Do the charges −1, −1 and 1 bind at masses 1, 0.9 and 1/2?

In the 3D continuum (ħ = 1), three particles with masses 1, 0.9 and 1/2 and charges −1, −1 and 1 have
H = p₁²/2 + 5p₂²/9 + p₃² + 1/r₁₂ − 1/r₁₃ − 1/r₂₃.
E is the bottom of the spectrum at zero total momentum.

Final and intermediate bounds are rounded outwards (lower ones down, upper ones up), with their coefficients rounded in the safe direction. Percentages come from the printed numbers.

1. The threshold. The atom 13 has reduced mass 1/3 and energy −1/6 and the atom 23 has reduced mass 9/28 and energy −9/56, so binding means E < −1/6 ≈ −0.16667.

2. One exponential. Any state's mean energy bounds E from above. Put r₁₂ = x + y, r₁₃ = x + z, r₂₃ = y + z, with volume r₁₂r₁₃r₂₃ dx dy dz. For the weight exp(−αx − βy − γz), let Π = αβγ. In units of 1/Π³, the overlap (the integral of 1) is 2(α + β + γ)(αβ + αγ + βγ) − 4Π, and the integral of 1/r₁₂ is 2α²β² + (α + β + γ)Π. By parts, ψ = e^(−F) has ⟨p²⟩ = ⟨∇²F⟩/2. Between two exponentials with exponents a, b and a′, b′ at a particle, its p² gives (a + b)(a′ + b′) − (ab′ + a′b)(1 − cos θ), with θ the angle there, and the integral of 1 − cos θ₁ is 4α²(β + γ). Take ψ = exp(−13r₁₃/2 − r₂₃/2).
ψ² has (α, β, γ) = (13, 1, 14), Π = 182 and overlap 2·28·209 − 4·182 = 10976. 1/r₁₂ gives 2·13² + 5096 = 5434, 1/r₁₃ gives 2·182² + 5096 = 71344 and 1/r₂₃ gives 2·14² + 5096 = 5488.
Then p₁² gives (13/2)·71344 = 463736, p₂² gives (1/2)·5488 = 2744 and p₃² gives (13/2)·71344 + (1/2)·5488 = 466480. The kinetic energy is (1/2)·463736 + (5/9)·2744 + 466480 = 6298852/9 and the net attraction is −5434 + 71344 + 5488 = 71398.
Multiplying the exponents by λ gives ⟨H⟩ ≤ 63.7639λ² − 6.50491λ. At λ ≈ 0.05101, E ≤ −6.50491²/(4·63.7639) ≤ −0.16590. That is 0.46% above −1/6.

3. Two exponentials. Take ψ = φ + 0.9χ, with φ = exp(−3r₁₃ − 9r₂₃) and χ = exp(−9r₁₃ − 2r₂₃).
φ² has (α, β, γ) = (6, 18, 24), Π = 2592 and overlap 2·48·684 − 4·2592 = 55296. 1/r₁₂ gives 2·108² + 124416 = 147744, 1/r₁₃ gives 2·144² + 124416 = 165888 and 1/r₂₃ gives 2·432² + 124416 = 497664.
Then p₁² gives 3·165888 = 497664, p₂² gives 9·497664 = 4478976 and p₃² gives 3·165888 + 9·497664 = 4976640. The kinetic energy is (1/2)·497664 + (5/9)·4478976 + 4976640 = 7713792 and the net attraction is −147744 + 165888 + 497664 = 515808.
φχ has (α, β, γ) = (12, 11, 23), Π = 3036 and overlap 2·46·661 − 4·3036 = 48668. 1/r₁₂ gives 2·132² + 139656 = 174504, 1/r₁₃ gives 2·276² + 139656 = 292008 and 1/r₂₃ gives 2·253² + 139656 = 267674. The three 1 − cos θ give 19584, 16940 and 48668.
Then p₁² gives 27·48668 = 1314036, p₂² gives 18·48668 = 876024 and p₃² gives 132·48668 − 87·48668 = 2190060. The kinetic energy is (1/2)·1314036 + (5/9)·876024 + 2190060 = 3333758 and the net attraction is −174504 + 292008 + 267674 = 385178.
χ² has (α, β, γ) = (18, 4, 22), Π = 1584 and overlap 2·44·556 − 4·1584 = 42592. 1/r₁₂ gives 2·72² + 69696 = 80064, 1/r₁₃ gives 2·396² + 69696 = 383328 and 1/r₂₃ gives 2·88² + 69696 = 85184.
Then p₁² gives 9·383328 = 3449952, p₂² gives 2·85184 = 170368 and p₃² gives 9·383328 + 2·85184 = 3620320. The kinetic energy is (1/2)·3449952 + (5/9)·170368 + 3620320 = 48959504/9 and the net attraction is −80064 + 383328 + 85184 = 388448.
Relative to φ², the other two have the weights 1.8·(216/253)³ ≈ 1.120140 and 0.81·(18/11)³ ≈ 3.549151. The sums are about 260976.4 for the norm, 30755250 for the kinetic energy and 2325922 for the attraction.
Multiplying the exponents by λ gives ⟨H⟩ ≤ 117.847λ² − 8.91238λ. At λ ≈ 0.03781, E ≤ −8.91238²/(4·117.847) ≤ −0.16850.

Result: E ≤ −0.16850. The system is bound by at least 0.16850 − 1/6 ≥ 0.00183, or about 1.1% of the atom's binding energy, which step 2's state missed. A large basis gives −0.17327 (uncertified), so the proof finds about 28% of the binding.
Step 3's state has ⟨1/r₁₂⟩ ≤ 0.0910, ⟨1/r₁₃⟩ ≈ 0.269 and ⟨1/r₂₃⟩ ≈ 0.159. So it stays below −1/6 while the coefficient of 1/r₁₂ is under 1 + 0.00183/0.0910 ≥ 1.020.

Second case. Three particles with masses 1, 0.9 and 1/2 and charges −1, −0.95 and 1 have
H = p₁²/2 + 5p₂²/9 + p₃² + 0.95/r₁₂ − 1/r₁₃ − 0.95/r₂₃.

1. The threshold. The atom 13 has reduced mass 1/3 and energy −1/6 and the atom 23 has reduced mass 9/28 and energy −3249/22400, so binding means E < −1/6 ≈ −0.16667.

2. One exponential. Take ψ = exp(−13r₁₃/2 − r₂₃/2).
ψ² has (α, β, γ) = (13, 1, 14), Π = 182 and overlap 2·28·209 − 4·182 = 10976. 1/r₁₂ gives 2·13² + 5096 = 5434, 1/r₁₃ gives 2·182² + 5096 = 71344 and 1/r₂₃ gives 2·14² + 5096 = 5488.
Then p₁² gives (13/2)·71344 = 463736, p₂² gives (1/2)·5488 = 2744 and p₃² gives (13/2)·71344 + (1/2)·5488 = 466480. The kinetic energy is (1/2)·463736 + (5/9)·2744 + 466480 = 6298852/9 and the net attraction is −0.95·5434 + 71344 + 0.95·5488 = 71395.3.
Multiplying the exponents by λ gives ⟨H⟩ ≤ 63.7639λ² − 6.50467λ. At λ ≈ 0.05101, E ≤ −6.50467²/(4·63.7639) ≤ −0.16588. That is 0.47% above −1/6.

3. Two exponentials. Take ψ = φ + 0.8χ, with φ = exp(r₁₂ − 6r₁₃ − 12r₂₃) and χ = exp(−r₁₂ − 12r₁₃ − r₂₃).
φ² has (α, β, γ) = (10, 22, 36), Π = 7920 and overlap 2·68·1372 − 4·7920 = 154912. 1/r₁₂ gives 2·220² + 538560 = 635360, 1/r₁₃ gives 2·360² + 538560 = 797760 and 1/r₂₃ gives 2·792² + 538560 = 1793088.
Then p₁² gives −635360 + 6·797760 = 4151200, p₂² gives −635360 + 12·1793088 = 20881696 and p₃² gives 6·797760 + 12·1793088 = 26303616. The kinetic energy is (1/2)·4151200 + (5/9)·20881696 + 26303616 = 359821424/9 and the net attraction is −0.95·635360 + 797760 + 0.95·1793088 = 1897601.6.
φχ has (α, β, γ) = (18, 13, 31), Π = 7254 and overlap 2·62·1195 − 4·7254 = 119164. 1/r₁₂ gives 2·234² + 449748 = 559260, 1/r₁₃ gives 2·558² + 449748 = 1072476 and 1/r₂₃ gives 2·403² + 449748 = 774566. The three 1 − cos θ give 57024, 33124 and 119164.
Then p₁² gives 65·119164 + 6·57024 = 8087804, p₂² gives 22·119164 − 11·33124 = 2257244 and p₃² gives 234·119164 − 150·119164 = 10009776. The kinetic energy is (1/2)·8087804 + (5/9)·2257244 + 10009776 = 137769322/9 and the net attraction is −0.95·559260 + 1072476 + 0.95·774566 = 1277016.7.
χ² has (α, β, γ) = (26, 4, 26), Π = 2704 and overlap 2·56·884 − 4·2704 = 88192. 1/r₁₂ gives 2·104² + 151424 = 173056, 1/r₁₃ gives 2·676² + 151424 = 1065376 and 1/r₂₃ gives 2·104² + 151424 = 173056.
Then p₁² gives 173056 + 12·1065376 = 12957568, p₂² gives 173056 + 173056 = 346112 and p₃² gives 12·1065376 + 173056 = 12957568. The kinetic energy is (1/2)·12957568 + (5/9)·346112 + 12957568 = 176657728/9 and the net attraction is −0.95·173056 + 1065376 + 0.95·173056 = 1065376.
Relative to φ², the other two have the weights 1.6·(440/403)³ ≈ 2.082394 and 0.64·(495/169)³ ≈ 16.08183. The sums are about 1821347 for the norm, 387521200 for the kinetic energy and 21690050 for the attraction.
Multiplying the exponents by λ gives ⟨H⟩ ≤ 212.767λ² − 11.9087λ. At λ ≈ 0.02799, E ≤ −11.9087²/(4·212.767) ≤ −0.16663.

Result: E ≤ −1/6, the threshold itself. The trial states reach only −0.16663, so they fail to prove binding. A large basis reaches −0.16953 (uncertified).